The one-dimensional soft-Coulomb model of H₅⁺

Four electrons on a continuous line repel by w(r) = 1/√(r² + 1), in atomic units. Fixed nuclei of charges 1, 1, 1, 1 and 1 at x = −8, −4, 0, 4 and 8 attract each with v(x) = −1/√((x + 8)² + 1) − 1/√((x + 4)² + 1) − 1/√(x² + 1) − 1/√((x − 4)² + 1) − 1/√((x − 8)² + 1). E is the lowest singlet, and E′ the lowest triplet. Nuclear repulsion is not included.

Bounds, including those on v and orbital energies, are rounded outwards (lower ones down, upper ones up). Gaps come from the printed numbers.

Cutting the line at ±16 with Neumann conditions can only lower E, and v ≥ −0.362 outside. With one, two, three or four electrons out there, their repulsion dropped and the rest bounded as below, the energy is at least −3.697 − 0.362 = −4.059, −2.722 − 2 × 0.362 = −3.446, −1.483 − 3 × 0.362 = −2.569 or −4 × 0.362 = −1.448. So a lower bound for |x| < 16 holds on the whole line, up to −4.059.

At the nuclei, v(0) = −1/√65 − 1/√17 − 1 − 1/√17 − 1/√65 = −1.733, v(4) = −1/√145 − 1/√65 − 1/√17 − 1 − 1/√17 = −1.692 and v(8) = −1/√257 − 1/√145 − 1/√65 − 1/√17 − 1 = −1.512. Inside the cuts, orbitals 1 to 5 have energies of at least −1.483, −1.409, −1.340, −1.207, −1.180. Dropping w gives E ≥ −2 × 1.483 − 2 × 1.409 = −5.784.

A preliminary trial state gives E ≤ −4.41. Bazley's inequality w ≥ P[P(w + c)⁻¹P]⁻¹P − c holds for any projection P and shift c > 0. If P keeps the orbital products with energy under the cutoff −4.41 + 6c, all others stay at or above −4.41, and a finite matrix gives the bound. Projected singly, the pairs in the orbitals (1,1,2,2), even or odd under exchange, would trade means for harmonic means:
pair | number | ⟨w⟩ | 1/⟨1/(w + 0.05)⟩ − 0.05
(1,1) even | 1 | 0.469 | 0.339
(1,2) odd | 3 | 0.327 − 0.118 ≈ 0.209 | 0.180
(1,2) even | 1 | 0.327 + 0.118 ≈ 0.445 | 0.330
(2,2) even | 1 | 0.379 | 0.217
First order is about −5.784 + 0.469 + 3 × 0.209 + 0.445 + 0.379 ≈ −3.864. The cutoff −4.11 keeps 562 singlets and gives −4.427. The best trial state's main configurations in the first eight orbitals have these uncertified weights.
orbitals | energy | in that matrix's lowest state | in the best trial state
(1,1,2,4) | −2 × 1.483 − 1.409 − 1.207 = −5.582 | 0.2018 | 0.1995
(1,2,4,5) | −1.483 − 1.409 − 1.207 − 1.180 = −5.279 | 0.1256 | 0.1279
(1,2,3,4) | −1.483 − 1.409 − 1.340 − 1.207 = −5.439 | 0.0924 | 0.0927
(1,2,2,5) | −1.483 − 2 × 1.409 − 1.180 = −5.481 | 0.0831 | 0.0828
(1,1,2,2) | −2 × 1.483 − 2 × 1.409 = −5.784 | 0.0750 | 0.0733
(1,2,2,3) | −1.483 − 2 × 1.409 − 1.340 = −5.641 | 0.0673 | 0.0664
(1,1,5,5) | −2 × 1.483 − 2 × 1.180 = −5.326 | 0.0638 | 0.0639
all others | – | 0.2910 | 0.2935

Rayleigh–Ritz with walls at ±16 gives upper bounds, and gaps are relative to w's effect, 1.36.
c | cutoff | Neumann states | lower | upper | gap | time
0.05 | −4.11 | 562 | −4.4267 | −4.4253 | 0.10% | 0.42 s
0.15 | −3.51 | 1459 | −4.42605 | −4.42557 | 0.035% | 1.8 s
So −4.42605 ≤ E ≤ −4.42557. Removing electrons in turn (the least spin is lowest, by Lieb–Mattis) leaves H₅²⁺ in [−3.69585, −3.69576], costing 0.72972 to 0.73029, then H₅³⁺ in [−2.72162, −2.72161], costing 0.97414 to 0.97424, then H₅⁴⁺ in [−1.48274, −1.48273], costing 1.23887 to 1.23889.

The same method encloses the other state.
state | bound without w (inside the cuts) | main orbitals and weight | lower | upper | minus E
lowest triplet | −5.715 | (1,1,4,5), 21% | −4.41799 | −4.41706 | [0.00758, 0.00899]

Moving the five nuclei gives:
spacings | nuclear repulsion | that plus E | E′ − E (≥ 0 by Lieb–Mattis)
3, 3, 3, 3 | 4w(3) + 3w(6) + 2w(9) + w(12) = 2.0620 | [−2.9994, −2.9970] | [0.0271, 0.0333]
3.5, 3.5, 3.5, 3.5 | 4w(3.5) + 3w(7) + 2w(10.5) + w(14) = 1.7840 | [−2.9214, −2.9193] | [0.0137, 0.0185]
4, 4, 4, 4 | 4w(4) + 3w(8) + 2w(12) + w(16) = 1.570716 | [−2.85534, −2.85485] | [0.00758, 0.00899]
4.5, 4.5, 4.5, 4.5 | 4w(4.5) + 3w(9) + 2w(13.5) + w(18) = 1.4022 | [−2.80535, −2.80457] | [0.00250, 0.00528]
5.5, 5.5, 5.5, 5.5 | 4w(5.5) + 3w(11) + 2w(16.5) + w(22) = 1.1535 | [−2.74169, −2.74072] | [0, 0.00204]
The total rises at each step outwards.